An electron in a layer with a magnetic field and a Robin wall: local-energy bounds

In effective atomic units, H = −½ d²/dz² + 2(z − 1)² acts in the 1D continuum region 0 < z < 2, with ∂ψ/∂z = −½ψ at z = 0 and ψ = 0 at z = 2. A magnetic field B = 2 lies in the plane of the walls, and the momentum along them centres its parabola at z = 1. Bound E, the second level, from both sides.

Bounds, including intermediate ones, are rounded outwards (lower ones down, upper ones up). Gaps and shortfalls come from the printed numbers.

Since 2 − 4z + 2z² ≥ 0, and the second level without it is at least 2.523, E ≥ 2.523.

Put z = 2x and write ψ = f(x). On 0 < x < 1,
  Hf = [−f″ + (16 − 64x + 64x²)f]/8.
The boundary conditions are f′(0) = −f(0) and f(1) = 0. Any such f with one simple node and a bounded local energy e = Hf/f is the second eigenfunction of H − e, with eigenvalue 0, so E lies between the extremes of e. The node is put at x = 1/3. For e to stay finite, f needs f″(1) = 0 and f″(1/3) = 0.

The simplest choice is f = 23 − 23x − 162x² − 54x³ + 459x⁴ − 243x⁵ = (1 − x)(1 − 3x)(23 + 69x + 45x² − 81x³). Then e = (173 + 313x − 556x² + 60x³ + 2016x⁴ − 1296x⁵)/(46 + 138x + 90x² − 162x³), which is least near x = 0.43 and greatest at x = 1, so 2.37 ≤ E ≤ 355/56.

Degree 7 allows:
  f = (1 − x)(1 − 3x)(2 + 6x + 9x² − 16x³ − 3x⁴ + 6x⁵) = 2 − 2x − 9x² − 34x³ + 88x⁴ − 30x⁵ − 33x⁶ + 18x⁷,
  f′ = −2 − 18x − 102x² + 352x³ − 150x⁴ − 198x⁵ + 126x⁶,
  f″ = −18 − 204x + 1056x² − 600x³ − 990x⁴ + 756x⁵,
  8·Hf = 50 + 44x − 944x² + 504x³ + 3998x⁴ − 9044x⁵ + 7024x⁶ + 480x⁷ − 3264x⁸ + 1152x⁹,
  e = (25 + 122x − 59x² − 350x³ + 776x⁴ − 368x⁵ − 288x⁶ + 192x⁷)/(8 + 24x + 36x² − 64x³ − 12x⁴ + 24x⁵).
Expand both polynomials in x^j(1 − x)^(7 − j):
j | numerator | denominator | ratio
0 | 25 | 8 | 3.13
1 | 297 | 80 | 3.71
2 | 1198 | 348 | 3.44
3 | 2060 | 756 | 2.72
4 | 2101 | 852 | 2.47
5 | 1625 | 492 | 3.30
6 | 516 | 136 | 3.79
7 | 50 | 16 | 3.13
The denominators are positive, so f has no other zero and e is a weighted mean of the ratios. Rows 4 and 6, rounded outwards, prove 2.46 ≤ E ≤ 3.80. Subdivision sharpens that to 2.92 ≤ E ≤ 3.40, with e least near x = 0.50.

Degree 10 does better:
  f = (1 − x)(1 − 3x)(13 + 39x + 45x² − 44x³ − 37x⁴ − 286x⁵ + 604x⁶ − 401x⁷ + 91x⁸) = 13 − 13x − 72x² − 107x³ + 274x⁴ − 270x⁵ + 1637x⁶ − 3675x⁷ + 3507x⁸ − 1567x⁹ + 273x¹⁰,
  f′ = −13 − 144x − 321x² + 1096x³ − 1350x⁴ + 9822x⁵ − 25725x⁶ + 28056x⁷ − 14103x⁸ + 2730x⁹,
  f″ = −144 − 642x + 3288x² − 5400x³ + 49110x⁴ − 154350x⁵ + 196392x⁶ − 112824x⁷ + 24570x⁸,
  8·Hf = 352 − 398x − 2776x² + 7464x³ − 42486x⁴ + 125646x⁵ − 135384x⁶ − 68024x⁷ + 371510x⁸ − 484720x⁹ + 329104x¹⁰ − 117760x¹¹ + 17472x¹²,
  e = (176 + 505x + 104x² + 2633x³ − 11023x⁴ + 10832x⁵ + 8705x⁶ − 31688x⁷ + 32888x⁸ − 15744x⁹ + 2912x¹⁰)/(52 + 156x + 180x² − 176x³ − 148x⁴ − 1144x⁵ + 2416x⁶ − 1604x⁷ + 364x⁸).
Expand both polynomials in x^j(1 − x)^(10 − j):
j | numerator | denominator | ratio
0 | 176 | 52 | 3.385
1 | 2265 | 676 | 3.351
2 | 12569 | 3924 | 3.203
3 | 42765 | 13120 | 3.260
4 | 89700 | 27684 | 3.240
5 | 113793 | 37112 | 3.066
6 | 97545 | 31492 | 3.097
7 | 52511 | 16924 | 3.103
8 | 17334 | 5688 | 3.047
9 | 3378 | 1104 | 3.060
10 | 300 | 96 | 3.125
Rows 8 and 0 prove 3.047 ≤ E ≤ 3.385.

The next level is Δ ≈ 4.93 higher. Polynomials that share a numerical solution's node, near x = 0.3421, are fitted to flatten e about its energy. Checked exactly, they give:
degree | lower | upper | gap/Δ | seconds
7 | 2.96 | 3.45 | 0.099 | 0.01
9 | 3.161 | 3.206 | 0.0091 | 0.02
11 | 3.1831 | 3.1862 | 6.3e-4 | 0.03
13 | 3.18459 | 3.18477 | 3.7e-5 | 0.04
16 | 3.1846781 | 3.1846793 | 2.4e-7 | 0.06

At E ≈ 3.185 the eigenfunction's series begins 1 − x − 4.74x² − 9.09x³ + 14.4x⁴ + 16.3x⁵, and f/13 begins 1 − x − 5.54x² − 8.23x³ + 21.1x⁴ − 20.8x⁵. The printed f of degree 10 has ⟨z⟩ ≈ 0.8954, against 0.8798 for the eigenfunction (both uncertified). Its bounds are 0.069 Δ apart, while its mean energy is only 3.4e-4 Δ below E (from unrounded values). With the node held at 1/3, the fit of degree 16 gives only 3.06 ≤ E ≤ 3.36, a gap of 0.061 Δ. The comparison bound falls short of the best upper bound by 0.13 Δ (potential's minimum).

Local-energy bounds on the same level with ∂ψ/∂z = −σψ at z = 2:
σ | lower | upper
0 | 2.0330 | 2.0331
0.5 | 2.2262 | 2.2263
5 | 2.8467 | 2.8468
∞ (ψ = 0) | 3.1846 | 3.1847